Exactly solvable pieces for the spin-1/2 Heisenberg model on the floret pentagonal lattice, J = (1, 1, 1)

Spins 1/2 sit on the infinite floret pentagonal lattice (the dual of the tiling 3⁴.6). Its 2D cell has nine sites (A, B1 to B6, C1, C2), and B2(0,−1) is B2 shifted by (0,−1) cells. Each cell's 15 bonds form three symmetry classes:
class 1, J₁ = 1: A–B1, A–B2(0,−1), A–B3, A–B4, A–B5(1,0), A–B6 (making six-arm stars)
class 2, J₂ = 1: B1–B2, B3–B4(−1,−1), B5–B6 (making dimers)
class 3, J₃ = 1: B1–C1, B2–C2, B3–C1(0,−1), B4–C2, B5–C1, B6–C2(−1,−1) (making three-arm stars)
H = Σ J Sᵢ·Sⱼ counts each bond once, with ħ = 1. Bound the ground-state energy per site, e.

Decimal bounds are rounded outwards (lower ones down, upper ones up). Gaps and percentages come from the printed numbers.

Let cₖ be the mean of ⟨S·S⟩ over class k. The classes have 2/3, 1/3 and 2/3 bonds per site, so e = (2/3)c₁ + (1/3)c₂ + (2/3)c₃. An operator inequality on a small piece, averaged over its symmetry copies, constrains c₁, c₂ and c₃ in any state. Minimizing e under such constraints gives a lower bound. A piece's sites are numbered as listed, and a sum of spins shares its letter with its quantum number.

Single bonds allow −3/4 ≤ c₁, c₂, c₃ ≤ 1/4, so e ≥ −5/4, with the optimum c = (−3/4, −3/4, −3/4).

Stars.
(a) On the three-arm star {C1, B1, B5, B3(0,1)}, K = S₂+S₃+S₄ and T = S₁+K give S₁·K = (1/2)T(T+1) − (1/2)K(K+1) − 3/8, with minimum −5/4 at (K, T) = (3/2, 1) (next −3/4 at (1/2, 0), then 1/4 at (1/2, 1)). Its three bonds of class 3 give 3c₃ ≥ −5/4, which the last optimum's −9/4 violates.
(b) The three-arm star {B1, A, B2, C1} has the levels of (a). Its bonds 1–2 (class 1), 1–3 (class 2) and 1–4 (class 3) give c₁ + c₂ + c₃ ≥ −5/4, which the last optimum's −9/4 violates.
(c) On the six-arm star {A, B1, B3, B4, B6, B2(0,−1), B5(1,0)}, K = S₂+…+S₇ and T = S₁+K give S₁·K = (1/2)T(T+1) − (1/2)K(K+1) − 3/8, with minimum −2 at (K, T) = (3, 5/2) (next −3/2 at (2, 3/2), then −1 at (1, 1/2)). Its six bonds of class 1 give 6c₁ ≥ −2, which the last optimum's −9/2 violates.
By (a), (b) and (c), e = (1/9)(3c₃) + (1/3)(c₁ + c₂ + c₃) + (1/18)(6c₁) ≥ −5/36 − 5/12 − 1/9 = −2/3, now at c = (−1/3, −1/2, −5/12).

Trial states give upper bounds.
Point the spins in a plane, with A at 0°, B1 at 120°, B2 at 240°, B3 at 120°, B4 at 240°, B5 at 120°, B6 at 240°, C1 at 300°, C2 at 60° in every cell. Then c₁ = (1/4)cos 120°, c₂ = (1/4)cos 120° and c₃ = (1/4)cos 180°, so e ≤ −7/24 < −0.2916.
Put B2, B4, B6 and C1 down and A, B1, B3, B5 and C2 up in every cell. Then 3 of 6, 3 of 3 and 6 of 6 bonds are antiparallel, so c = (0, −1/4, −1/4) and e ≤ −1/4 = −0.25.
On each antiparallel bond, with i up and j down, now apply exp(−2iθ SˣᵢSʸⱼ), and write s = sin θ, u = cos θ. These gates commute, and a partner of spin S shortens a site's mean spin by u^(2S). Summing 2S over a site's partners gives m = 3 (A, B2, B4, B6, C1, C2) and 2 (B1, B3, B5). With g = uᵐ⁻¹, a gated bond's ⟨S·S⟩ is multiplied by gᵢgⱼ + s(gᵢ + gⱼ), and any other's by u^(2S) for each partner that its ends don't share:
  c₁ = −(1/8)u⁴ + (1/8)u⁵ − (1/4)su²
  c₂ = −(1/4)u³ − (1/4)su − (1/4)su²
  c₃ = −(1/8)u³ − (1/8)u⁴ − (1/8)su − (3/8)su²
At s = 0.45, c ≈ (−0.0982, −0.3682, −0.3533) and e ≤ −0.4237.
Or isolate the bonds {A, B3}, {B1, B2} and {B4, C2} and the two-arm star {B5, B6, C1}, repeated in every cell. Rotation-averaged ground states make all other bonds vanish. On {B5, B6, C1}, K = S₂+S₃ and T = S₁+K give S₁·K = (1/2)T(T+1) − (1/2)K(K+1) − 3/8, with minimum −1 at (K, T) = (1, 1/2). So e ≤ (−3 × 3/4 − 1)/9 = −13/36 < −0.3611.

Each row keeps the pieces above it, except in the last column. Gaps run from the exact fractions above to the −0.4237 of the gated state, relative to its magnitude.
pieces added | inequalities kept for these pieces (the strongest for each left side) | e ≥ | gap | e ≥ from these and single bonds
single bonds | 6 | −1.2500 | 195% | −1.2500
stars | 6 | −0.6667 | 57% | −0.6667
Of the inequalities kept in all rows together, three aren't printed above, as no bound in the table needs them.

So −0.6667 ≤ e ≤ −0.4237. The gated state leaves slack 0.1901 in (a), 0.4303 in (b) and 1.4108 in (c). Multiplied by 1/9, 1/3 and 1/18, that is 9%, 59% and 32% of the gap of 0.2430. With e ≤ −0.4237, the inequalities above force −0.334 ≤ c₁ ≤ 0.157; c₂ ≤ 0.229; −0.417 ≤ c₃ ≤ 0.073.